Zero-point energy of singlet GeCl₂ with the exact kinetic energy

In singlet GeCl₂, let ρ₁ and ρ₂ be the vectors from the central Ge to the two Cl atoms, in units of 2.206 Å, and θ the angle between them. Put uᵢ = 1/|ρᵢ|, zᵢ = 1 − uᵢ and d = cos θ + 0.188. With the commonest isotopes and the centre of mass removed, in cm⁻¹,

H = −0.09906(∇₁² + ∇₂²) − (0.2165∇₁ + 0.2165∇₂)² + V₁ + V₂ + 0.09906(u₁² + u₂²)(110000d² + 47000d³) + W,
Vᵢ = 248000zᵢ² − 326000zᵢ³ + 10000000zᵢ⁶,
W = 55000z₁z₂ − 1900(z₁u₁d + z₂u₂d).

The potential was fitted to B3LYP/def2-TZVPP gradients near equilibrium, except for the sixth powers, which were added to keep each Vᵢ above most of its quadratic term. The rounded numbers define H. Bound the lowest of its levels E₀ ≤ E₁ ≤ … with zero angular momentum and no exchange symmetry imposed. All claims are about this model, not about experiment.

Bounds, including any figure marked "at least", are rounded outwards (lower ones down, upper ones up), and the coefficients of inequalities in the safe direction. Gaps and percentages come from the printed bounds.

Three steps lead to a solvable operator below H. The term with the sum of gradients is the central Ge atom's kinetic energy, which is nonnegative and is dropped. By Sturm's theorem Vᵢ ≥ 198000zᵢ². And completing squares, 55000z₁z₂ ≥ −27500(z₁² + z₂²) and −1900zᵢuᵢd ≥ −1940zᵢ² − 4700·0.09906uᵢ²d².

At zero angular momentum ψ depends only on the lengths ρᵢ and on c = cos θ, and on ρ₁ρ₂ψ each −∇ᵢ² acts as −∂²/∂ρᵢ² + uᵢ²L², with L² = −∂_c(1 − c²)∂_c. What is left therefore separates, since both bonds see the same angular operator L² + 105300d² + 47000d³. Its lowest levels λ are at least 317.78, 953.11 and 1586.35, as found in Legendre polynomials with the potential among high degrees replaced by its minimum.

Each bond is then a Kratzer problem k(−∂²/∂ρ² + λu²) + Dz², with levels D(1 − g/n²) for g = D/k and n = v + ½ + √(g + λ + ¼), v = 0, 1, …. For Ge–Cl, k = 0.09906 and D = 198000 − 27500 − 1940 = 168560, so g ≈ 1701590 and the lowest has n − √g ≈ 0.621896 and an energy of at least 160.6. Adding the two bonds' energies at the same λ, for quanta (v₁, v₂, angular), gives E₀ ≥ 321.2 from (0, 0, 0), E₁ ≥ 446.84 from (0, 0, 1), E₂ ≥ 571.96 from (0, 0, 2) and E₃ ≥ 578.97 from (0, 1, 0) (300 ms).

That bound on E₀ is 134.3 under the best upper bound below, or 29% of E₀. In the best trial state below (uncertified), the central atom's kinetic energy accounts for 69.5 of it, the lowered stretching curves for 37.8 and the cross terms for 22.4; the other 4.6 is gained by relaxing the state.

Temple's inequality needs a bound on E₁ above E₀ ≈ 455.5, and 446.84 is below it. Call the separable operator H₀. The levels of H₀ + t(H − H₀) rise with t, so a lower bound at one t holds at all larger t, and for H. If at some t a level's Ritz value is under the known bound on the next, Lehmann's method bounds that level and all lower ones from below. Starting from the separable state (0, 0, 2), with 520 functions (31 s):

t | known | Ritz value of the level beneath, at this t | new bounds
0.72 | E₂ ≥ 571.96 | 564.4 | E₁ ≥ 564.4

Now take ρ₁^1305.2 exp(−1304ρ₁) ρ₂^1305.2 exp(−1304ρ₂) (1 − cos θ)^155(1 + cos θ)^106 times a polynomial in ρ₁, ρ₂ and cos θ. All integrals are rational multiples of its norm (4.1 s). The Ritz energy ε is an upper bound, and with E₁ ≥ 564.4 and the variance σ², Temple's lower bound is ε − σ²/(564.4 − ε), provided that the denominator is positive.

degree | functions | ε | σ² | Temple's bound | gap/E₀
0 | 1 | 461 | 2793 | 433 | 6.1%
2 | 10 | 455.7 | 193.2 | 453.8 | 0.42%
4 | 35 | 455.473 | 8.638 | 455.393 | 0.018%
6 | 84 | 455.4669 | 0.2531 | 455.4645 | 0.00053%
8 | 165 | 455.466707 | 0.006216 | 455.466649 | 1.3×10⁻⁵%
10 | 286 | 455.466704 | 0.0001601 | 455.466702 | 4.4×10⁻⁷%

So 455.466702 ≤ E₀ ≤ 455.466704 for singlet GeCl₂. The harmonic frequencies of this H are 391.63, 369.44 and 151.90, and half their sum, 456.485, is too high by at least 1.0. The best state has ⟨zᵢ⟩ = 0.00151 and ⟨d⟩ = −0.0011, uncertified.

Gaps and ratios use the printed bounds unless stated. Intermediate decimals and uncertified values are each rounded from full precision, but the half sum and the gain from relaxing use the printed ones. The final lower bound is the row of degree 10.